Hydrogen in a spherical cavity with a screening cloud and a Robin wall: local-energy bounds

In atomic units, H = −½∇² − 1/r + 0.75 − 0.0625r² acts in the 3D continuum region r < 2, with ∂ψ/∂r = ½ψ at r = 2. The terms after the first two are the potential of a uniform cloud of charge −1 that fills the ball. Bound E, the lowest level with ℓ = 1, from both sides. Levels are counted within that sector.

Bounds are rounded outwards (lower ones down, upper ones up). Gaps come from the printed numbers.

Put r = 2x and write the radial function as r f(x). On 0 < x < 1,
  Hf = [−x f″ − 4f′ − (4 − 6x + 2x³)f]/(8x).
The boundary condition is f′(1) = 0. If f > 0 inside, E lies between the extremes of the local energy e = Hf/f (Barta). For e to stay finite, f needs f′(0) = −f(0) (the cusp).

For f = a₀ + a₁x + a₂x² that means a₀ + a₁ = 0 and a₁ + 2a₂ = 0, so f = 2 − 2x + x². Then e = (5 − 8x + x² + 2x³ − x⁴)/(8 − 8x + 4x²), which is least at x = 1 and greatest at x = 0, so −0.25 ≤ E ≤ 0.625.

Degree 3 allows:
  f = 3 − 3x + 3x² − x³,
  f′ = −3 + 6x − 3x²,
  f″ = 6 − 6x,
  8x·Hf = −12x² + 16x³ − 6x⁵ + 2x⁶,
  e = (−6x + 8x² − 3x⁴ + x⁵)/(12 − 12x + 12x² − 4x³).
Expand both polynomials in x^j(1 − x)^(5 − j):
j | numerator | denominator | ratio
0 | 0 | 12 | 0.000
1 | −6 | 48 | −0.125
2 | −16 | 84 | −0.190
3 | −12 | 80 | −0.150
4 | −3 | 40 | −0.075
5 | 0 | 8 | 0.000
The denominators are positive, so f has no other zero and e is a weighted mean of the ratios. Rows 2 and 0, rounded outwards, prove −0.191 ≤ E ≤ 0.000. Subdivision sharpens that to −0.137 ≤ E ≤ 0.001, with e least near x = 0.47.

Degree 6 does better:
  f = 768 − 768x + 803x² − 454x³ + 196x⁴ − 58x⁵ + 5x⁶,
  f′ = −768 + 1606x − 1362x² + 784x³ − 290x⁴ + 30x⁵,
  f″ = 1606 − 2724x + 2352x² − 1160x³ + 150x⁴,
  8x·Hf = −350x + 352x² − 390x³ + 348x⁴ − 468x⁵ + 540x⁶ − 362x⁷ + 116x⁸ − 10x⁹,
  e = (−175 + 176x − 195x² + 174x³ − 234x⁴ + 270x⁵ − 181x⁶ + 58x⁷ − 5x⁸)/(3072 − 3072x + 3212x² − 1816x³ + 784x⁴ − 232x⁵ + 20x⁶).
Expand both polynomials in x^j(1 − x)^(8 − j):
j | numerator | denominator | ratio
0 | −175 | 3072 | −0.056966
1 | −1224 | 21504 | −0.056920
2 | −3863 | 67724 | −0.057040
3 | −7100 | 124976 | −0.056811
4 | −8379 | 147404 | −0.056844
5 | −6466 | 113496 | −0.056971
6 | −3164 | 55552 | −0.056956
7 | −898 | 15744 | −0.057038
8 | −112 | 1968 | −0.056911
Rows 2 and 3, rounded outwards, prove −0.057041 ≤ E ≤ −0.056810. Subdivision sharpens that to −0.056974 ≤ E ≤ −0.056905, with e least near x = 0.84.

The next level in the sector is Δ ≈ 3.79 higher. Polynomials fitted to flatten e about a numerical solution's energy, checked exactly, give:
degree | lower | upper | gap/Δ | seconds
4 | −0.073 | −0.043 | 0.0079 | 0.005
6 | −0.056958 | −0.056944 | 3.7e-6 | 0.009
8 | −0.0569529 | −0.0569486 | 1.1e-6 | 0.02
10 | −0.056950740 | −0.056950722 | 4.7e-9 | 0.02

At E ≈ −0.05695 the eigenfunction's series begins 1 − x + 1.05x² − 0.591x³ + 0.254x⁴ − 0.0708x⁵, and f/768 begins 1 − x + 1.05x² − 0.591x³ + 0.255x⁴ − 0.0755x⁵. The printed f of degree 6 has ⟨r⟩ ≈ 1.651, against 1.651 for the eigenfunction (both uncertified). Its bounds are 1.8e-5 Δ apart, while its mean energy agrees with E to 1e-8 Δ.

The sector's lowest level of H + g/r is concave in g, with slope ⟨1/r⟩. Local-energy bounds put it above 0.00645 at g = 0.1, above −0.12053 at g = −0.1 and below −0.05695 at g = 0. The two chords give 0.6340 ≤ ⟨1/r⟩ ≤ 0.6358.